Weighted cluster bounds for the depleted Kondo model on the edge-centred cubic lattice at n = 1

Spin-½ electrons move on an infinite three-dimensional lattice with sites A, B, C and D in each cell. Each site i of kind B, C or D also has a localized spin ½, labelled i′. Each cell's bonds, with the far end's cell offset in brackets, are A–B, A–C, A–D, B–A(1,0,0), C–A(0,1,0), D–A(0,0,1). Coordination numbers are 6 for A, and 2 for B, C and D.

  H = −Σ_bonds t T_ij + Σ_sites J_K S_i·S_i′,

with T_ij = Σ_σ (c†_iσ c_jσ + h.c.) and S_i the spin at i. Here t = 1; J_K = 0 on A; J_K = 2 on B, C and D. There is n = 1 electron per site, and e is the ground-state energy per site. How well do clusters of 2 to 6 sites, and stars, bound e from below?

Bounds are rounded outwards (lower ones down, upper ones up), and levels are rounded down unless marked “about”. Unless stated otherwise, gaps and percentages come from the printed numbers.

Single bonds. Sharing each site's terms equally among its bonds writes H as a sum of two-site operators h.
  6 per cell (1 = A, 2 = B): h = −T_12 + S_2·S_2′. With N = 0 to 4 electrons the lowest levels are 0, −0.375 − 0.125√73 ≥ −1.4431, −2.0610, −0.375 − 0.125√73 ≥ −1.4431 and 0.
The minima add, so e ≥ 6 × (−2.061)/4 = −3.0915.

Stars. Give each site its own terms and half of each of its bonds. Its neighbours then enter through a single orbital 2, with hopping ½√(Σt²).
  A: Σt² = 6 × 1², so h = −√1.5 T_12, with lowest levels 0, −0.5√6 ≥ −1.2248, −√6 ≥ −2.4495, −0.5√6 ≥ −1.2248 and 0 for N = 0 to 4.
  B, C and D: Σt² = 2 × 1², so h = −√0.5 T_12 + 2 S_1·S_1′, with lowest levels 0, −0.75 − 0.25√17 ≥ −1.7808, −1.8944, −0.75 − 0.25√17 ≥ −1.7808 and 0 for N = 0 to 4.
So e ≥ [−2.4495 + 3 × (−1.8944)]/4 ≥ −2.0332.

Upper bounds come from trial states. Uncorrelated sites, filled at random so as to minimize just the on-site terms, have energy −1.125. A Fermi sea among frozen local spins (a net spin of 0.12 per site) gives e ≤ −1.4499. Separate rods holding 3/4 of the bonds, in matrix-product states of bond dimension 120, give e ≤ −1.7230. A gap is the distance from a lower bound to −1.7230, relative to the energy −1.125 + 1.7230 = 0.5980 gained over the uncorrelated sites.

Anderson's clusters. Averaging a ground state over the lattice's symmetries keeps its energy and gives equivalent terms equal means. The equivalent sites are B ~ C ~ D. So if a cluster operator h has the same total coefficient, for each type of term, as one cell of H, then 4e = ⟨h⟩, which is at least the lowest level λ of h over all sectors of particle number and Sᶻ. Particle–hole symmetry makes a chemical potential unnecessary. A cluster's means refer to the lowest state of h, or to a mixture if there are several. The table gives the lower bound on e when each total is shared equally, and when the shares are optimized. Sites are named by position, so B100 is site B of cell (1,0,0).
row | sites | shape | bonds | largest sector | equal weights | optimized | gap | seconds
(a) | A000 B000 C000 | path | 2 | 28 | −2.5996 | −2.5996 | 147% | <0.1
(b) | A000 B000 A100 | path | 2 | 18 | −2.2652 | −2.2652 | 91% | <0.1
(c) | A000 B000 C000 D000 | star | 3 | 173 | −2.3759 | −2.3759 | 109% | <0.1
(d) | A000 B000 C000 A010 | path | 3 | 104 | −2.4068 | −2.2652 | 91% | 0.2
(e) | B010 C100 A110 B110 C110 | star | 4 | 1126 | −2.2388 | −2.2388 | 86% | 0.1
(f) | A000 B000 C000 A010 A100 | path | 4 | 325 | −2.2107 | −2.1896 | 78% | 0.1
(g) | B011 C101 D110 A111 B111 C111 | star | 5 | 7592 | −2.1428 | −2.1428 | 70% | 3
(h) | A000 B000 C000 D000 A001 A010 | tree | 5 | 2136 | −2.2710 | −2.1538 | 72% | 1
With equal weights (c), (d) and (h) each lose to some smaller cluster. No row reaches the star bound.

Number the sites as listed, from 1. Row (d) has bonds 12 13 34. Its optimized weights round to
  h = −3 T_13 − 3 T_34 + 6 S_3·S_3′.
With 0, 1, 2, … electrons the lowest levels are about 0.00, −7.05, −9.060, −9.060, −9.060, −9.060, −9.060, −7.05, 0.00. The proved minimum gives e ≥ −9.0605/4 ≥ −2.2652.

Row (f) has bonds 12 13 25 34. Its optimized weights round to
  h = −3.56(T_12 + T_13)/2 − 2.44(T_25 + T_34)/2 + 6(S_2·S_2′ + S_3·S_3′)/2.
The levels are about 0.00, −3.95, −7.17, −8.33, −8.758, −8.758, −8.758, −8.33, −7.17, −3.95, 0.00. The proved minimum gives e ≥ −8.7584/4 = −2.1896.

Row (h) has bonds 12 13 14 36 45. In its certificate, h is the sum over rows of the coefficient times the average of the operators.
operators | equal share | mean at equal shares (uncertified) | optimized coefficient, rounded
T_ij, total −6:
  T_12 | 1/5 | 1.19 | −0.69
  T_13, T_14 | 2/5 | 0.90 | −3.51
  T_36, T_45 | 2/5 | 1.54 | −1.8
S_i·S_i′ on B, C and D, total 6:
  S_2·S_2′ | 1/3 | −0.46 | 0.53
  S_3·S_3′, S_4·S_4′ | 2/3 | −0.22 | 5.47
The levels are about 0.00, −3.71, −6.63, −7.85, −8.35, −8.55, −8.615, −8.55, −8.35, −7.85, −6.63, −3.71, 0.00. The proved minimum gives e ≥ −8.6150/4 ≥ −2.1538. Equal weights let ⟨T_36⟩ exceed ⟨T_13⟩ by 0.64, and the optimum brings both to about 1.09.

Reweighting (h) gains 0.1172, or 21% of its gap at equal weights. By the unrounded bounds of separate runs, reweighting only T_ij gives 67% of that gain and only S_i·S_i′ gives 18%.

The gap 0.4308 of (h) splits among the terms of H by the difference of their uncertified means:
term | coefficient per site | mean in the bound | in the best trial state | part of the gap
T_ij | −1.5 | 1.0903 | 0.6060 | 0.7265
S_i·S_i′ on B, C and D | 1.5 | −0.3455 | −0.5427 | −0.2958
These approximate parts add up to 0.4307.

Result: −2.0332 ≤ e ≤ −1.7230, a gap of 52%. The lower bound comes from the stars, as worked above. The best mean-field energy found, −1.4499, is too high by 0.2731 to 0.5833.